A particle in a floor plan of eleven rectangles

· A B · ·
· C D E F
G H I J ·
· K · · ·

The columns are 4, 1, 1, 2 and 2 wide, and the rows, from the top, 4, 3, 3 and 2 high. Bound the lowest eigenvalue λ of the continuum −∇² in the lettered region, with ψ = 0 on its walls. How much does λ rise when one rectangle is removed?

Bounds, including those on each rise, are rounded outwards (lower ones down, upper ones up). Gaps and rises come from the printed bounds.

Enlarging the region lowers λ, so the enclosing 10×12 box gives λ ≥ π²(1/100 + 1/144) ≥ 0.1672. Rounding it into a disc of the same area 52 also lowers it (Faber–Krahn), so λ ≥ 2.4048²π/52 ≥ 0.3493. Along a wall-to-wall chord of length ℓ, the kinetic energy is at least π²/ℓ² per unit probability. Summed over the axis-parallel chords through a point, 1/ℓ² is 1/144 + 1/64 = 13/576 in H; 1/100 + 1/64 = 41/1600 in I; 1/144 + 1/36 = 5/144 in C; 1/100 + 1/36 = 17/450 in D; 1/64 + 1/36 = 25/576 in J; 1/36 + 1/36 = 1/18 in E; and no less in A, B, F, G and K. So λ ≥ 13π²/576 ≥ 0.2227.

The inscribed 4×6 rectangle CDEHIJ gives λ ≤ 13π²/144 ≤ 0.8911. A better trial state mixes the normalized ground states of four rectangles, each extended by zero: u₁ on CDEHIJ (4×6, level 0.8911), u₂ on GHIJ (8×3, level 1.251), u₃ on CDEF (6×3, level 1.371) and u₄ on ABCDHI (2×10, level 2.567). Where they overlap, (∫uᵢuⱼ, ∫∇uᵢ·∇uⱼ) is (0.360, 0.155) for u₁u₂; (0.486, 0.267) for u₁u₃; (0.439, 0.315) for u₁u₄; (0.179, 0.0455) for u₂u₄; (0.241, 0.0901) for u₃u₄. These are rounded to the safe side, and ψ = 10u₁ + 3u₂ + 2u₃ + u₄ has ∫ψ² ≥ 165.858 and ∫|∇ψ|² ≤ 135.3334, so λ ≤ 0.8160.

Hersch's method gives each shared edge its own number p, and adds p∫ψ² over that edge to the energy on one side and −p∫ψ² on the other, which changes nothing in total. Each rectangle then separates into intervals with these Robin coefficients at their ends (∞ at walls), and λ is at least the lowest rectangle's level. The table gives each interval's two coefficients and its ground state, with rounded constants and coordinates measured within the rectangle, and adds up the exact levels, each rounded down.

rectangle | x ends: ground state | y ends: ground state | level ≥
A | (∞, −0.54): sin(1.12x) | (−0.78, ∞): sinh(0.777(4−y)) | 1.259 − 0.604 = 0.655
B | (0.54, ∞): sin(1.85(1−x)) | (−1.66, ∞): sinh(1.66(4−y)) | 3.438 − 2.756 = 0.682
C | (∞, −0.7): sin(0.921x) | (−0.45, 0.78): sinh(0.431(3−y) + 0.62) | 0.847 − 0.186 = 0.661
D | (0.7, −0.02): cos(0.734x − 0.76) | (−0.12, 1.66): sin(0.344(3−y) + 0.20) | 0.539 + 0.118 = 0.657
E | (0.02, 0.76): cos(0.510x − 0.039) | (0.2, ∞): sin(0.627(3−y)) | 0.259 + 0.392 = 0.651
F | (−0.76, ∞): sinh(0.658(2−x)) | (∞, ∞): sin(πy/3) | −0.433 + 1.096 = 0.663
G | (∞, −0.67): sinh(0.663x) | (∞, ∞): sin(πy/3) | −0.441 + 1.096 = 0.655
H | (0.67, −0.24): cos(0.485x − 0.94) | (3.03, 0.45): sin(0.654y + 0.21) | 0.234 + 0.427 = 0.661
I | (0.24, 0.08): cos(0.553x − 0.41) | (∞, 0.12): sin(0.590y) | 0.305 + 0.348 = 0.653
J | (−0.08, ∞): sin(0.731(2−x)) | (∞, −0.2): sin(0.351y) | 0.534 + 0.123 = 0.657
K | (∞, ∞): sin(πx) | (∞, −3.03): sinh(3.03y) | 9.869 − 9.181 = 0.688

Hence λ ≥ 0.651, set by E. Subdividing tightens this. Each row below uses the optimal p on its grid for the lower bound, and Rayleigh–Ritz with piecewise biquadratic functions for the upper one. Graded parts grow as 1:3:5:… from both ends.

parts per side | numbers p | functions | lower | upper | gap/upper | time
1 | 13 | 27 | 0.656 | 0.732 | 10% | 8 ms
2 equal | 70 | 141 | 0.675 | 0.719 | 6.1% | 20 ms
4 equal | 316 | 633 | 0.693 | 0.715 | 3.1% | 40 ms
8 equal | 1336 | 2673 | 0.7032 | 0.7128 | 1.3% | 0.2 s
8 graded | 1336 | 2673 | 0.7073 | 0.7119 | 0.65% | 0.1 s
16 graded | 5488 | 10977 | 0.7103 | 0.7117 | 0.20% | 0.6 s

The certificate's 0.651 closes 83% of the gap between Faber–Krahn's 0.3493 and the upper bound 0.7117.

Removing a rectangle can only raise λ. The same method encloses the new level, here for seven of the rectangles, favouring the well-occupied ones, beside the (uncertified) probability that each held before. Rises are measured from [0.7103, 0.7117].

removed | probability | lower | upper | rise
A | <0.1% | 0.7157 | 0.7179 | 0.56% to 1.1%
C | 3.9% | 0.9529 | 0.9567 | 33% to 35%
D | 16% | 1.156 | 1.161 | 62% to 64%
E, which cuts off F | 27% | 1.092 | 1.096 | 53% to 55%
F | 2.2% | 0.7693 | 0.7710 | 8.0% to 8.6%
I | 18% | 1.146 | 1.151 | 61% to 63%
J | 18% | 1.210 | 1.215 | 70% to 72%